Ground-state energy of a 1:2 mixture of point ions with Z = 1 and 13 in 3 dimensions

Classical point ions of the species P and Q, with charges Z = 1 and 13, fill space in the proportions 1:2. The pair energy is Z_i Z_j/r. A rigid background of charge density −1 neutralizes them, so a formula unit takes the volume 27. Bound E₀, the infimum of the energy per formula unit PQ₂ over all periodic arrangements, with any cell.

Bounds are rounded outwards (lower ones down, upper ones up). Gaps and other differences come from the printed bounds.

Spread each charge over a ball of radius a. That can only lower the repulsions, and the smeared system's field energy is nonnegative. Undoing the self-energy and the change in the background's attraction leaves −3Z²/(5a) − 2πZa²/5 per particle (Onsager, Lieb and Narnhofer). With one radius for all, the best volume is ΣZ²/ΣZ = 339/27, so a = 1.442 and E₀ ≥ −211.61 (bounds use the unrounded a). It's better to let each cover just the background that it neutralizes, which gives −0.9Z²/a:
species | a | bound per particle | number
P | 0.62035 | −1.4508 | 1
Q | 1.4587 | −104.2744 | 2
The sum is E₀ ≥ −210.000.

Neutral crystals can coexist as thick slabs, and their energies add. The table gives Ewald energies per particle. It has the pure crystals and the best compounds tried (overall or for this composition), whose free parameters are tuned within a range.
formula | structure type | if unmixed | change | value, at most
P | bcc | – | – | −1.4442
Q | bcc | – | – | −103.8027
PQ | rock salt | −52.6235 | −0.16 | −52.7828
PQ | NiAs (c/a = 1.63) | −52.6235 | −0.16 | −52.7823
PQ₂ | MoSi₂ (c/a = 3.6) | −69.6832 | 0.37 | −69.3108
PQ₂ | fluorite | −69.6832 | 0.94 | −68.7461
PQ₂ | AlB₂ (c/a = 0.66) | −69.6832 | 3.5 | −66.2193
P₂Q | AlB₂ (c/a = 0.96) | −35.5637 | −0.015 | −35.5790
P₆Q | CaB₆ | −16.0668 | −0.053 | −16.1194
The lowest combination with the right composition is Q + PQ, with E ≤ −209.368. Here PQ is Fm-3m with a = 3.826, P at (0, 0, 0), Q at (1/2, 1/2, 1/2). This state is 0.632 above the better smearing bound. Overlaps account (from unrounded values) for 1.0% (P–Q) and 28.6% (Q–Q), and field energy for the rest.

More generally, replace each pair energy by a smooth h_ij(r) that is no larger. If the matrix of Fourier transforms ĥ_ij(k) is positive semidefinite, the sum of h over all pairs and self-pairs is a sum of squares over k, so keeping k = 0 alone gives E₀ ≥ [Σ n_i n_j ∫(h_ij − v_ij)/27 − Σ n_i h_ii(0)]/2, where n = 1, 2 and v_ij is the true pair energy. A semidefinite program takes h_ij as a Gaussian-smoothed pair energy plus a polynomial in r² times a Gaussian, and interval arithmetic verifies it. Its dual is the relaxed optimum, a set of neighbour shells (uncertified, and counted only above 0.02 neighbours) that no crystal need have. The uniform balls aren't among these functions, which is why a low degree can do worse. The table has the nearest shell of each kind of pair. Gaps are relative to the size of the upper bound.
method | P around P | Q around P | Q around Q | lower bound | gap | seconds (per Gaussian width)
one radius | – | – | – | −211.61 | 1.1% | –
own radii | – | – | – | −210.000 | 0.30% | –
degree 3 | 5.04 at 1.50 | 8.37 at 2.14 | 15 at 2.76 | −210.89 | 0.73% | 0.95
degree 7 | 5.19 at 2.44 | 6.22 at 1.93 | 13 at 2.70 | −209.737 | 0.18% | 1.2
degree 15 | 7.86 at 2.48 | 6.09 at 1.92 | 12.9 at 2.70 | −209.696 | 0.16% | 2.4
degree 25 | 9.5 at 2.49 | 6.09 at 1.92 | 12.9 at 2.70 | −209.694 | 0.16% | 5.1
So −209.694 ≤ E₀ ≤ −209.368. For comparison, Q has 8 Q around Q at 2.57; PQ has 12 P around P at 2.71, 6 Q around P at 1.91 and 12 Q around Q at 2.71.

Do the species mix? For one species with Z = 1 at density 1, the same method proves an energy ε of at least −1.448107 per particle. By scaling, a fully separated state, whatever its crystals, has E ≥ Σ n Z^(5/3) ε ≥ −209.611, and the pure crystals above give E ≤ −209.049. No trial state here is below −209.611, so the bounds only show that mixing saves at most 0.645 per formula unit.